Is the CCSD density matrix that of any state? H₃SiCHO with C–O at 1.7 Å, (10e, 9o)

The model geometry is Cs, with these bond lengths in Å: C–O 1.20; Si–C 1.93; C–H1 1.12; Si–H2, Si–H4 1.49; Si–H3 1.49. Angles: O–C–Si 123°, H3–Si–C 110°, H2–Si–C 108°, H1–C–Si 117°. Dihedrals: H2–Si–C–O 121°, H3–Si–C–O 0°, H1–C–Si–H3 180°. From there C–O is set to 1.7 Å, the pieces moving rigidly. H is the Coulomb Hamiltonian of 10 electrons in the 9 natural orbitals of a ¹A′ CASSCF/cc-pVDZ solution, with 11 inner orbitals (9 a′, 2 a″) kept full. This finite model is defined by its integrals in double precision, and its lower bounds say nothing about the continuum.

Orbitals (Cs labels; main atomic weights):
1 (a′): O 2s
2 (a′): σ(Si–H3); H3 1s 38%, Si 3p 27%, Si 3s 16%
3 (a′): σ(Si–C); Si 3p 32%, C 2p 28%, C 2s 19%
4 (a′): σ(C–O); O 2p 60%, C 2p 32%
5 (a″): π(C–O); O 2p 60%, C 2p 39%
6 (a″): π*(C–O); C 2p 58%, O 2p 40%
7 (a′): σ*(C–O); C 2p 39%, O 2p 38%
8 (a′): σ*(Si–C, Si–H3); Si 3s 30%, H3 1s 22%, Si 3p 21%
9 (a′): σ*(Si–C, Si–H3); Si 3p 53%, H3 1s 21%, non-valence 11%

The determinant Φ with occupations |222220000⟩ lies at −403.7605 hartree. E is H's lowest singlet eigenvalue, in millihartree (mEh) from there, and −E will be called the correlation energy. Which positivity conditions do the CCSD moments break, and does that take the CCSD energy below E?

Energy bounds are rounded outwards (lower ones down, upper ones up), and the Hartree–Fock, MP2, CCSD and CCSD(T) energies towards E. The bounds' gaps, and the percentages that follow, come from the printed numbers.

⟨H⟩ is linear in the one- and two-electron density matrices (the moments), so its minimum under conditions that every state obeys is a lower bound, here certified in interval arithmetic. The minimizing moments are called the optimum. With annihilators a, occupations n = a†a and their total N, ⟨B†B⟩ ≥ 0 for any linear combination B of monomials aa (D), a†a† (Q) or a†a (G). For aaa (T1) or a†aa (T2), the three-electron terms cancel in ⟨B†B + BB†⟩ ≥ 0. The moments are spin-invariant, and obey the sum rules ⟨X(N − 10)⟩ = ⟨XS_z⟩ = 0 for X = 1 or a†a.

Full CI (2,744 ¹A′ functions) gives a state Ψ with the leading weights |222220000⟩ 0.815, |222202000⟩ 0.098, |222111100⟩ 0.032, |222020200⟩ 0.019, |222002200⟩ 0.0080, |211220011⟩ 0.0048. Ψ proves E ≤ −195.618 and is numerically exact, so a lower bound's gap to that is its own slack. MP2, CCSD (iterated from the CISD amplitudes) and CCSD(T) are floating-point values for the same H, on the restricted Hartree–Fock solution that Φ relaxes to. Its HOMO–LUMO gap is 0.46 hartree. In mEh from Φ, it lies at −6.832, MP2 at −153.944, CCSD at −187.221 and CCSD(T) at −195.758.

The CCSD moments are symmetrized matrix elements between its left (Λ) and right states. They obey the sum rules and give its energy, but since the two states differ, squares need not be positive. Like the optima, they are uncertified. In this selection, n with no arrow counts both spins, and S is an orbital's spin.
rounded mean of | Ψ | CCSD | DQG+T1+T2 | DQG
n₁ | 1.997 | 1.998 | 1.997 | 1.995
n₂ | 1.982 | 1.982 | 1.982 | 1.978
n₃ | 1.976 | 1.977 | 1.975 | 1.971
n₄ | 1.906 | 1.917 | 1.901 | 1.895
n₅ | 1.743 | 1.775 | 1.747 | 1.735
n₆ | 0.259 | 0.226 | 0.256 | 0.271
n₇ | 0.096 | 0.086 | 0.102 | 0.109
n₈ | 0.024 | 0.023 | 0.024 | 0.027
n₉ | 0.016 | 0.016 | 0.017 | 0.020
a†₆↑a†₆↓a₅↓a₅↑ | −0.302 | −0.287 | −0.298 | −0.306
a†₇↑a†₇↓a₄↓a₄↑ | −0.157 | −0.153 | −0.162 | −0.168
a†₈↑a†₈↓a₃↓a₃↑ | −0.055 | −0.055 | −0.055 | −0.060
S₆·S₇ | −0.019 | −0.021 | −0.020 | −0.022
S₄·S₅ | −0.019 | −0.021 | −0.020 | −0.023

An eigenvalue is the least value of a condition's mean square over B with coefficients of norm 1. For the CCSD moments:
condition | eigenvalue | its operator B
D | −0.0018 | 0.69 a₇↓a₇↑ − 0.67 a₆↓a₆↑ − 0.21 a₅↓a₅↑ + 0.10 a₄↓a₄↑ + …
Q | −0.0019 | 0.72 a†₅↑a†₅↓ − 0.63 a†₄↑a†₄↓ + 0.23 a†₆↑a†₆↓ − 0.10 a†₅↑a†₆↓ + 0.10 a†₅↓a†₆↑ + …
G | −0.0028 | 0.57 a†₄↑a₇↑ + 0.57 a†₄↓a₇↓ − 0.38 a†₅↑a₆↑ − 0.38 a†₅↓a₆↓ + 0.11 a†₃↑a₈↑ + …
T1 | −0.0018 | 0.67 a₆↓a₆↑a₁↑ − 0.67 a₇↓a₇↑a₁↑ + 0.21 a₅↓a₅↑a₁↑ − 0.10 a₄↓a₄↑a₁↑ + …
T2 | −0.0048 | 0.43 n₆↑a₅↑ + 0.43 n₆↓a₅↑ − 0.37 a†₅↓a₆↓a₆↑ − 0.31 n₅↓a₅↑ + 0.23 a†₇↑a₆↑a₄↑ + …

CCSD violates D, for example on orbitals 4 [σ(C–O)], 6 [π*(C–O)] and 7 [σ*(C–O)]. Take B₁ = a₄↓a₄↑, B₂ = a₆↓a₆↑ and B₃ = a₇↓a₇↑.
rounded mean of | Ψ | CCSD
B₁†B₁ = n₄↑n₄↓ | 0.9352 | 0.9411
B₂†B₂ = n₆↑n₆↓ | 0.1115 | 0.0950
B₃†B₃ = n₇↑n₇↓ | 0.0296 | 0.0251
B₁†B₂ = a†₄↑a†₄↓a₆↓a₆↑ | −0.0208 | −0.0216
B₁†B₃ = a†₄↑a†₄↓a₇↓a₇↑ | −0.1571 | −0.1528
B₂†B₃ = a†₆↑a†₆↓a₇↓a₇↑ | 0.0107 | 0.0121
For B = 2B₁ − B₂ + 12B₃, the last column gives ⟨B†B⟩ = 4×0.9411 + 0.0950 + 144×0.0251 + 4×0.0216 − 48×0.1528 − 24×0.0121 = −0.0646, against 0.4003 in Ψ.

CCSD violates Q, for example on orbitals 4 [σ(C–O)] and 7 [σ*(C–O)]. Take B₁ = a†₇↑a†₇↓ and B₂ = a†₄↑a†₄↓.
rounded mean of | Ψ | CCSD
B₁†B₁ = (1−n₇↑)(1−n₇↓) = 1 − n₇↑ − n₇↓ + n₇↑n₇↓ | 0.9333 | 0.9394
B₂†B₂ = (1−n₄↑)(1−n₄↓) = 1 − n₄↑ − n₄↓ + n₄↑n₄↓ | 0.0287 | 0.0243
B₁†B₂ = a₇↓a₇↑a†₄↑a†₄↓ = a†₄↑a†₄↓a₇↓a₇↑ | −0.1571 | −0.1528
In the last column the cross term's size exceeds the Cauchy–Schwarz limit √(0.9394×0.0243) = 0.1511. For B = B₁ + 6B₂, ⟨B†B⟩ = 0.9394 + 36×0.0243 − 12×0.1528 = −0.0194, against 0.0813 in Ψ.

CCSD violates G, for example on orbitals 4 [σ(C–O)], 5 [π(C–O)], 6 [π*(C–O)] and 7 [σ*(C–O)]. Take B₁ = a†₇↑a₄↓, B₂ = a†₅↑a₆↓ and B₃ = a†₄↑a₇↓.
rounded mean of | Ψ | CCSD
B₁†B₁ = n₄↓(1−n₇↑) = n₄↓ − n₄↓n₇↑ | 0.9370 | 0.9440
B₂†B₂ = (1−n₅↑)n₆↓ = n₆↓ − n₅↑n₆↓ | 0.1142 | 0.0988
B₃†B₃ = (1−n₄↑)n₇↓ = n₇↓ − n₄↑n₇↓ | 0.0320 | 0.0284
B₁†B₂ = a†₄↓a₇↑a†₅↑a₆↓ = −a†₄↓a†₅↑a₇↑a₆↓ | 0.0605 | 0.0656
B₁†B₃ = a†₄↓a₇↑a†₄↑a₇↓ = −a†₄↑a†₄↓a₇↓a₇↑ | 0.1571 | 0.1528
B₂†B₃ = a†₆↓a₅↑a†₄↑a₇↓ = −a†₄↑a†₆↓a₇↓a₅↑ | 0.0278 | 0.0315
For B = 2B₁ + 3B₂ − 13B₃, the last column gives ⟨B†B⟩ = 4×0.9440 + 9×0.0988 + 169×0.0284 + 12×0.0656 − 52×0.1528 − 78×0.0315 = −0.1506, against 0.5722 in Ψ.

CCSD violates T1, for example on orbitals 1 [O 2s], 4 [σ(C–O)], 6 [π*(C–O)] and 7 [σ*(C–O)]. Take B₁ = a₄↓a₄↑a₁↑, B₂ = a₆↓a₆↑a₁↑ and B₃ = a₇↓a₇↑a₁↑ (braces are anticommutators).
rounded mean of | Ψ | CCSD
{B₁†, B₁} = n₁↑n₄↑n₄↓ + (1−n₁↑)(1−n₄↑)(1−n₄↓) = 1 − n₁↑ − n₄↑ − n₄↓ + n₁↑n₄↑ + n₁↑n₄↓ + n₄↑n₄↓ | 0.9340 | 0.9400
{B₂†, B₂} = n₁↑n₆↑n₆↓ + (1−n₁↑)(1−n₆↑)(1−n₆↓) | 0.1115 | 0.0952
{B₃†, B₃} = n₁↑n₇↑n₇↓ + (1−n₁↑)(1−n₇↑)(1−n₇↓) | 0.0295 | 0.0250
{B₁†, B₂} = [n₁↑ + (1−n₁↑)]a†₄↑a†₄↓a₆↓a₆↑ = a†₄↑a†₄↓a₆↓a₆↑ | −0.0208 | −0.0216
{B₁†, B₃} = [n₁↑ + (1−n₁↑)]a†₄↑a†₄↓a₇↓a₇↑ = a†₄↑a†₄↓a₇↓a₇↑ | −0.1571 | −0.1528
{B₂†, B₃} = [n₁↑ + (1−n₁↑)]a†₆↑a†₆↓a₇↓a₇↑ = a†₆↑a†₆↓a₇↓a₇↑ | 0.0107 | 0.0121
For B = 2B₁ − B₂ + 12B₃, the last column gives ⟨B†B + BB†⟩ = 4×0.9400 + 0.0952 + 144×0.0250 + 4×0.0216 − 48×0.1528 − 24×0.0121 = −0.0832, against 0.3811 in Ψ.

CCSD violates T2, for example on orbitals 1 [O 2s], 4 [σ(C–O)], 5 [π(C–O)], 6 [π*(C–O)] and 7 [σ*(C–O)]. Take B₁ = a†₇↓a₄↑a₁↑, B₂ = a†₅↓a₆↑a₁↑ and B₃ = a†₄↓a₇↑a₁↑.
rounded mean of | Ψ | CCSD
{B₁†, B₁} = n₁↑n₄↑(1−n₇↓) + (1−n₁↑)(1−n₄↑)n₇↓ = n₇↓ + n₁↑n₄↑ − n₁↑n₇↓ − n₄↑n₇↓ | 0.93643 | 0.94345
{B₂†, B₂} = n₁↑(1−n₅↓)n₆↑ + (1−n₁↑)n₅↓(1−n₆↑) | 0.11468 | 0.09936
{B₃†, B₃} = n₁↑(1−n₄↓)n₇↑ + (1−n₁↑)n₄↓(1−n₇↑) | 0.03246 | 0.02892
{B₁†, B₂} = −[n₁↑ + (1−n₁↑)]a†₄↑a†₅↓a₇↓a₆↑ = −a†₄↑a†₅↓a₇↓a₆↑ | 0.06051 | 0.06557
{B₁†, B₃} = −[n₁↑ + (1−n₁↑)]a†₄↑a†₄↓a₇↓a₇↑ = −a†₄↑a†₄↓a₇↓a₇↑ | 0.15705 | 0.15281
{B₂†, B₃} = −[n₁↑ + (1−n₁↑)]a†₄↓a†₆↑a₇↑a₅↓ = −a†₄↓a†₆↑a₇↑a₅↓ | 0.02777 | 0.03152
For B = 2B₁ + 3B₂ − 13B₃, the last column gives ⟨B†B + BB†⟩ = 4×0.94345 + 9×0.09936 + 169×0.02892 + 12×0.06557 − 52×0.15281 − 78×0.03152 = −0.06232, against 0.65704 in Ψ.

The lower bounds L are:
conditions | L | gap over −E | seconds
DQ | −1330.595 | 580% | 1
DQG | −211.792 | 8.3% | 1.4
DQG+T1 | −203.217 | 3.9% | 3.0
DQG+T1+T2 | −197.356 | 0.89% | 19
Each comes with an identity ⟨H⟩ − L = a sum of squares, which holds for any moments that obey the sum rules. Split by condition, the certificates found give, in mEh:
certificate | moments | D | Q | G | T1 | T2 | rounding | ⟨H⟩ − L
DQ | Ψ | 76.313 | 1058.663 | – | – | – | 0.001 | 1134.977
DQ | CCSD | 71.021 | 1072.353 | – | – | – | 0.000 | 1143.374
DQG | Ψ | 0.969 | 2.555 | 12.650 | – | – | 0.000 | 16.174
DQG | CCSD | 0.804 | 3.008 | 20.759 | – | – | 0.000 | 24.571
DQG+T1 | Ψ | 0.128 | 1.356 | 3.328 | 2.786 | – | 0.001 | 7.599
DQG+T1 | CCSD | 0.146 | 1.260 | 12.281 | 2.309 | – | 0.000 | 15.996
DQG+T1+T2 | Ψ | 0.002 | 0.019 | 0.344 | 0.018 | 1.355 | 0.000 | 1.738
DQG+T1+T2 | CCSD | 0.002 | 0.166 | 2.255 | 0.048 | 7.664 | 0.000 | 10.135

CCSD is at least 8.397 mEh above E (about 4.3% of −E), although no state has its moments. CCSD(T) lies within the last pair of printed bounds, which do not say on which side of E it is. MP2 is at least 41.674 mEh above E (about 21% of −E).